Effective mass along ∇x from the ground state's density, in a hexagonal lattice with space group P3̄1c

In the infinite continuum, H = −∇² + (∇²√ρ)/√ρ has ground state √ρ, where

ρ = 1 − 0.2 C₁ − 0.25 C₂
C₁ = [sin x − sin y − sin(x − y)] sin z
C₂ = cos(2x − y + 2z) + cos(x − 2y − 2z) + cos(x + y − 2z)

The coordinates are the phases of the reciprocal basis vectors, in which ∇² = ∂x² + ∂x∂y + ∂y² + 0.5∂z². For small k along ∇x the lowest band is φ|k|². Bound φ = m/m*, which is also a mean-field condensate's superfluid fraction at this density.

Bounds and percentage ranges are rounded outwards (lower limits down, upper ones up). Percentages come from the printed numbers.

For periodic u, the state √ρ exp(iκ(x + u)) has energy κ²J, where J = ⟨ρ|∇(x + u)|²⟩ is a mean over the cell. The best u is exact to order κ², so φ = min J. Subdividing the cell proves 0.2 ≤ ρ ≤ 2.27, so φ ≥ 0.2. By Cauchy–Schwarz, any conserved current also gives a lower bound. A uniform one gives φ ≥ 1/⟨1/ρ⟩ ≥ 0.85. At fixed x, ρ averages to 1, so no u(x) improves on φ ≤ 1.

Any u has a residual r = ∇·ρ∇(x + u), and correcting it would lower J by exactly ⟨r (−∇·ρ∇)⁻¹ r⟩. Replacing ρ there by its extremes puts the minimum between J − R/0.2 and J − R/2.27, where R = ⟨r (−∇²)⁻¹ r⟩. These 35 waves are needed, with −∇²f = tf:

wave | t | mean square
f₁ = cos x sin z | 1.5 | 1/4
f₂ = sin(y − z) − sin(x − y + z) | 1.5 | 1
f₃ = sin(y + z) − sin(x − y − z) | 1.5 | 1
f₄ = sin(2x − y + 2z) + sin(x + y − 2z) | 5 | 1
f₅ = sin x | 1 | 1/2
f₆ = sin y + sin(x − y) | 1 | 1
f₇ = sin(2x − y) + sin(x + y) | 3 | 1
f₈ = sin x cos 2z | 3 | 1/4
f₉ = sin(y − 2z) + sin(x − y + 2z) | 3 | 1
f₁₀ = sin(y + 2z) + sin(x − y − 2z) | 3 | 1
f₁₁ = sin 2x | 4 | 1/2
f₁₂ = sin 2y + sin(2x − 2y) | 4 | 1
f₁₃ = cos 2x sin z | 4.5 | 1/4
f₁₄ = sin(2y − z) − sin(2x − 2y + z) | 4.5 | 1
f₁₅ = sin(2y + z) − sin(2x − 2y − z) | 4.5 | 1
f₁₆ = sin(2x − y − 2z) + sin(x + y + 2z) | 5 | 1
f₁₇ = cos x sin 3z | 5.5 | 1/4
f₁₈ = sin(y − 3z) − sin(x − y + 3z) | 5.5 | 1
f₁₉ = sin(y + 3z) − sin(x − y − 3z) | 5.5 | 1
f₂₀ = sin 2x cos 2z | 6 | 1/4
f₂₁ = sin(2y − 2z) + sin(2x − 2y + 2z) | 6 | 1
f₂₂ = sin(2y + 2z) + sin(2x − 2y − 2z) | 6 | 1
f₂₃ = sin(3x − y + z) − sin(2x + y − z) | 7.5 | 1
f₂₄ = sin(3x − 2y + z) − sin(x + 2y − z) | 7.5 | 1
f₂₅ = sin(2x − 3y − z) + sin(x − 3y − z) | 7.5 | 1
f₂₆ = cos 2x sin 3z | 8.5 | 1/4
f₂₇ = sin(2y − 3z) − sin(2x − 2y + 3z) | 8.5 | 1
f₂₈ = sin(2y + 3z) − sin(2x − 2y − 3z) | 8.5 | 1
f₂₉ = sin 3x | 9 | 1/2
f₃₀ = sin 3y + sin(3x − 3y) | 9 | 1
f₃₁ = sin(2x − y − 4z) + sin(x + y + 4z) | 11 | 1
f₃₂ = sin(3x − y + 3z) − sin(2x + y − 3z) | 11.5 | 1
f₃₃ = sin(3x − 2y + 3z) − sin(x + 2y − 3z) | 11.5 | 1
f₃₄ = sin(2x − 3y − 3z) + sin(x − 3y − 3z) | 11.5 | 1
f₃₅ = sin(4x − 2y + 4z) + sin(2x + 2y − 4z) | 20 | 1

∇x·∇C₁ = f₁ + 0.25 f₂ − 0.25 f₃ and ∇x·∇C₂ = −1.5 f₄. So u = 0 has r = −0.2 f₁ − 0.05 f₂ + 0.05 f₃ + 0.375 f₄ and R = 0.2²×(1/4)/1.5 + 0.05²×1/1.5 + 0.05²×1/1.5 + 0.375²×1/5 ≈ 0.03813, giving 0.809 ≤ φ ≤ 0.984, which gains nothing from below. Next vary u in f₁, f₂, f₃ and f₄.

−∇·(C₁∇f₁) = (5/16) f₄ + (1/8) f₆ − (3/8) f₇ − (3/16) f₉ − (3/16) f₁₀ + (1/2) f₁₁ + (5/16) f₁₆ − (3/4) f₂₀
−∇·(C₂∇f₁) = −(1/4) f₂ − (1/8) f₁₅ − (1/4) f₁₈ − (1/2) f₂₃ + (5/8) f₂₈ + f₃₂
−∇·(C₁∇f₂) = (5/8) f₄ + (1/4) f₅ − (1/8) f₆ − (3/8) f₇ − (3/4) f₈ + (3/8) f₉ + (1/2) f₁₂ − (3/4) f₂₁
−∇·(C₂∇f₂) = −f₁ + (1/2) f₁₃ − (1/2) f₁₉ − f₂₅ + (5/4) f₂₇ − 2 f₃₃
−∇·(C₁∇f₃) = −(1/4) f₅ + (1/8) f₆ + (3/8) f₇ + (3/4) f₈ − (3/8) f₁₀ − (1/2) f₁₂ − (5/8) f₁₆ + (3/4) f₂₂
−∇·(C₂∇f₃) = (1/2) f₃ + (1/4) f₁₄ + f₁₇ − f₂₄ + (5/2) f₂₆ − 2 f₃₄
−∇·(C₁∇f₄) = (5/4) f₁ + (5/8) f₂ − 2 f₁₃ − f₁₄ − (9/4) f₁₇ − (9/8) f₁₈ + (11/8) f₂₃ − (11/8) f₂₄ + 3 f₂₆ + (3/2) f₂₇ − (15/8) f₃₂ + (15/8) f₃₃
−∇·(C₂∇f₄) = (9/2) f₂₉ + (9/4) f₃₀ + (11/4) f₃₁ + 5 f₃₅

With coefficients c₁, c₂, c₃ and c₄, J = 1 + 0.1 c₁ + 0.1 c₂ − 0.1 c₃ − 0.75 c₄ + 0.375 c₁² + 0.125 c₁c₂ − 0.125 c₁c₄ + 1.5 c₂² − 0.25 c₂c₄ + 1.375 c₃² + 5 c₄². Near its minimum, u = −0.12 f₁ − 0.02 f₂ + 0.04 f₃ + 0.07 f₄ has J ≈ 0.9639 and
r = 0.0025 f₁ − 0.00375 f₂ − 0.005 f₃ + 0.015 f₄ − 0.003 f₅ − 0.0015 f₆ + 0.0135 f₇ + 0.009 f₈ + 0.003 f₉ + 0.0015 f₁₀ − 0.012 f₁₁ − 0.006 f₁₂ − 0.0305 f₁₃ − 0.0115 f₁₄ + 0.00375 f₁₅ − 0.0125 f₁₆ − 0.0215 f₁₇ − 0.00825 f₁₈ + 0.0025 f₁₉ + 0.018 f₂₀ + 0.003 f₂₁ + 0.006 f₂₂ + 0.03425 f₂₃ − 0.02925 f₂₄ + 0.005 f₂₅ + 0.067 f₂₆ + 0.01475 f₂₇ − 0.01875 f₂₈ + 0.07875 f₂₉ + 0.039375 f₃₀ + 0.048125 f₃₁ − 0.05625 f₃₂ + 0.03625 f₃₃ − 0.02 f₃₄ + 0.0875 f₃₅.
Then R ≈ 0.00236 (its largest parts being 16% from f₃₅, 15% from f₂₉ and 12% from f₃₂), so 0.952 ≤ φ ≤ 0.963. The best u has the symmetry of ∇x·∇ρ, and all such waves up to a cutoff give:

symmetrized waves in u | J ≤ | φ ≥ | φ ≤ | width/(1 − φ) | time
22 with t ≤ 5 | 0.9637 | 0.9529 | 0.9627 | 25% | 6 ms
55 with t ≤ 9 | 0.9627 | 0.9565 | 0.9621 | 14% | 2 ms
123 with t ≤ 16.5 | 0.9618 | 0.9594 | 0.9616 | 5.7% | 8 ms
277 with t ≤ 29 | 0.96123 | 0.96101 | 0.96121 | 0.52% | 21 ms

So 1.04035 ≤ m*/m ≤ 1.04058. The table's percentages take 1 − φ as 0.03879. Second order in ρ − 1 gives 1 − 0.03813, which is provably too high, by 1.7% to 2.3% of 1 − φ. Along ∇z, φ lies in [0.9518, 0.9519], so that direction is heavier.

Changing the modulation gives:

ρ | second order | certified φ
1 − 0.1 C₁ − 0.125 C₂ | 0.9905 | [0.9905, 0.9906]
1 + 0.1 C₁ + 0.125 C₂ | 0.9905 | [0.9899, 0.9900]
1 − 0.25 C₂ | 0.9719 | [0.9703, 0.9704]
1 − 0.2 C₁ | 0.9900 | [0.9897, 0.9898]